One hole at infinite repulsion on a pentagon

Four electrons, at most one to a site, move with the hopping T for each spin, whose one-particle matrix is also called T. For this Hamiltonian H, enclose the lowest eigenvalue E₀, and compare it with the fully polarized states, for
  (a) T = (c₁†c₂ + c₁†c₅ + c₂†c₃ + c₃†c₄ + c₄†c₅ + h.c.)
  (b) T = (3c₁†c₂ + c₁†c₅ + 3c₂†c₃ + c₃†c₄ + 3c₄†c₅ + h.c.)
  (c) T = (3c₁†c₂ + 3c₁†c₅ + c₂†c₃ + c₃†c₄ + c₄†c₅ + h.c.)

Bounds are rounded outwards (lower ones down, upper ones up). Percentages come from the rounded numbers as printed.

(a) Split a state by the hole's site. Each hop maps one part unitarily onto another, so by Cauchy–Schwarz the energy is at least that of one particle whose amplitudes are the parts' norms, with every hopping negative (Nagaoka). For a positive vector, the least ratio of image to vector bounds that matrix from below. The negative hoppings map (1, 1, 1, 1, 1) to (−2, −2, −2, −2, −2), so E₀ ≥ −2.

Among polarized electrons the hole moves with −T. Here −T already has only negative hoppings, so a polarized state is a ground state. The amplitudes (1, 1, 1, 1, 1) go to (−2, −2, −2, −2, −2), and ⟨H⟩ = −10/5 = −2. The bounds meet, so E₀ = −2.

(b) The negative hoppings map (19, 25, 19, 12, 12) to (−87, −114, −87, −55, −55), so E₀ ≥ −55/12 ≥ −4.5834.

Here −T already has only negative hoppings, so a polarized state is a ground state. The amplitudes (3, 4, 3, 2, 2) go to (−14, −18, −14, −9, −9), and ⟨H⟩ = −192/42 = −32/7 ≤ −4.5714.

Hence −4.5834 ≤ E₀ ≤ −4.5714, a gap of 0.26% of the trial energy's depth below the spectrum's mean (at 0). Numerically (uncertified) E₀ ≈ −4.5725, so the lower bound has 91% of the slack.

(c) The negative hoppings map (19, 14, 5, 5, 14) to (−84, −62, −19, −19, −62), so E₀ ≥ −31/7 ≥ −4.4286.

Here −T already has only negative hoppings, so a polarized state is a ground state. The amplitudes (4, 3, 1, 1, 3) go to (−18, −13, −4, −4, −13), and ⟨H⟩ = −158/36 = −79/18 ≤ −4.3888.

Hence −4.4286 ≤ E₀ ≤ −4.3888, a gap of 0.91% of the trial energy's depth below the spectrum's mean (at 0). Numerically E₀ ≈ −4.3926, so the lower bound has 90% of the slack.